A strict-correlation bound on the ground state of five electrons hopping on 10 sites of a square lattice

A finite lattice model has five spin-polarized electrons, at most one per site. The sites are A (0,0), B (2,0), C (0,1), D (1,1), E (2,1), F (0,2), G (1,2), H (2,2), J (0,3), K (2,3):

  A   B
  C D E
  F G H
  J   K

The softened Coulomb pair energy 240/(r + 1) is rounded to w = 120, 99, 80, 74, 63, 60, 52 at squared distances r² = 1, 2, 4, 5, 8, 9, 13. A trap 6r² around D gives the rounded site energies v = A 12, B 12, C 6, D 0, E 6, F 12, G 6, H 12, J 30, K 30. With n_i counting the particles on site i, the Hamiltonian is Ĥ = T + Σ v_i n_i + W, where W is the total repulsion and T hops with amplitude −t = −5 along the bonds AC, BE, CD, CF, DE, DG, EH, FG, FJ, GH, HK. E₀ is its lowest eigenvalue.

Bounds are rounded outwards (lower ones down, upper ones up). Gaps come from the printed numbers.

The pair energies are
   B   C   D   E   F   G   H   J   K
A 80 120  99  74  80  74  63  60  52
B     74  99 120  63  74  80  52  60
C        120  80 120  99  74  80  63
D            120  99 120  99  74  74
E                 74  99 120  63  80
F                    120  80 120  74
G                        120  99  99
H                             74 120
J                                 80

Upper bounds. Without hopping, a best configuration (list of occupied sites) is ABCJK, with repulsion 80 + 120 + 60 + 52 + 74 + 52 + 60 + 80 + 63 + 80 = 721 and site energy 90, so E₀ ≤ 811. A trial vector from diagonalizing 252 states gives E₀ ≤ 799.755, with ⟨n⟩ = A 0.99, B 0.99, C 0.24, D 0.30, E 0.24, F 0.10, G 0.10, H 0.10, J 0.97, K 0.97. Gaps are relative to the 11.245 that hopping gains.

Lower bounds. For any potential u, Ĥ = (T + Σ (v_i + u_i) n_i) + (W − Σ u_i n_i). The first part describes free fermions, and is at least the sum of its lowest filled levels, which are rounded down here. The second is classical, and is at least its minimum over the 252 configurations.
1. Take u = 0. The filled levels sum to −7.870 + 1.178 + 3.625 + 5.816 + 11.285 = 14.034. The classical minimum is 721, at ABCJK (tied with ABEJK, ABFJK and ABHJK). So E₀ ≥ 735.034 (gap 576%).
2. Take u = −v, which leaves bare hopping. The filled levels sum to −13.091 − 8.091 − 5.000 − 3.091 − 1.910 = −31.183. The classical minimum is 721 + 90 = 811, at ABCJK (tied with ABEJK). So E₀ ≥ 779.817 (gap 177%).
3. Take the mean field of the trial occupations, Σ_{j≠i} w_ij ⟨n_j⟩, rounded and shifted: u = (12, 12, 141, 155, 141, 152, 172, 152, 0, 0). The filled levels sum to 23.796 + 23.796 + 29.812 + 29.813 + 141.761 = 248.978. The classical minimum is 986 − 758 = 228, at CEFGH. So E₀ ≥ 476.978 (gap 2870%).
4. Maximize over u, which is Kohn–Sham theory with the strictly correlated functional, and round: u = (6, 6, 37, 46, 37, 34, 46, 34, 0, 0). The filled levels sum to 16.924 + 17.002 + 28.138 + 28.445 + 35.312 = 125.821. The classical minimum is 721 − 49 = 672, at ABCJK (tied with ABDJK, ABEJK, ABFHJ, ABFHK, ABGJK, ACEJK and BCEJK). So E₀ ≥ 797.821 (gap 17%).

Before u is rounded, mixtures of the free ground states and of the classical minima share one density, A 0.97, B 0.97, C 0.24, D 0.31, E 0.24, F 0.16, G 0.11, H 0.16, J 0.92, K 0.92 (uncertified). The determinant of the filled levels is itself a trial state, with energy at most 801.6. The gap of 1.934 has two sources: the trial vector lies 0.768 above step 4's sum of levels and 1.166 above its classical minimum. Eight of the vector's likeliest configurations are
configuration | repulsion W | Σu | W − Σu above its minimum | probability
ABDJK | 730 | 58 | 0 | 0.276
ABCJK | 721 | 49 | 0 | 0.207
ABEJK | 721 | 49 | 0 | 0.207
ABGJK | 730 | 58 | 0 | 0.089
ABFJK | 721 | 46 | 3 | 0.066
ABHJK | 721 | 46 | 3 | 0.066
ABCHJ | 757 | 83 | 2 | 0.013
ABEFK | 757 | 83 | 2 | 0.013

Changing the hopping, with u optimized anew and each gap relative to that hopping's gain:
t | E₀ ≥, with u = 0 | E₀ ≥, best u | E₀ ≤ | gap
2 | 747.4 | 807.894 | 808.240 | 13%
5 | 735.0 | 797.821 | 799.755 | 17%
8 | 719.9 | 785.22 | 789.08 | 18%
20 | 651.6 | 726.37 | 735.42 | 12%
80 | 282.9 | 377.24 | 394.49 | 4.1%
200 | −464.1 | −363.51 | −340.91 | 2.0%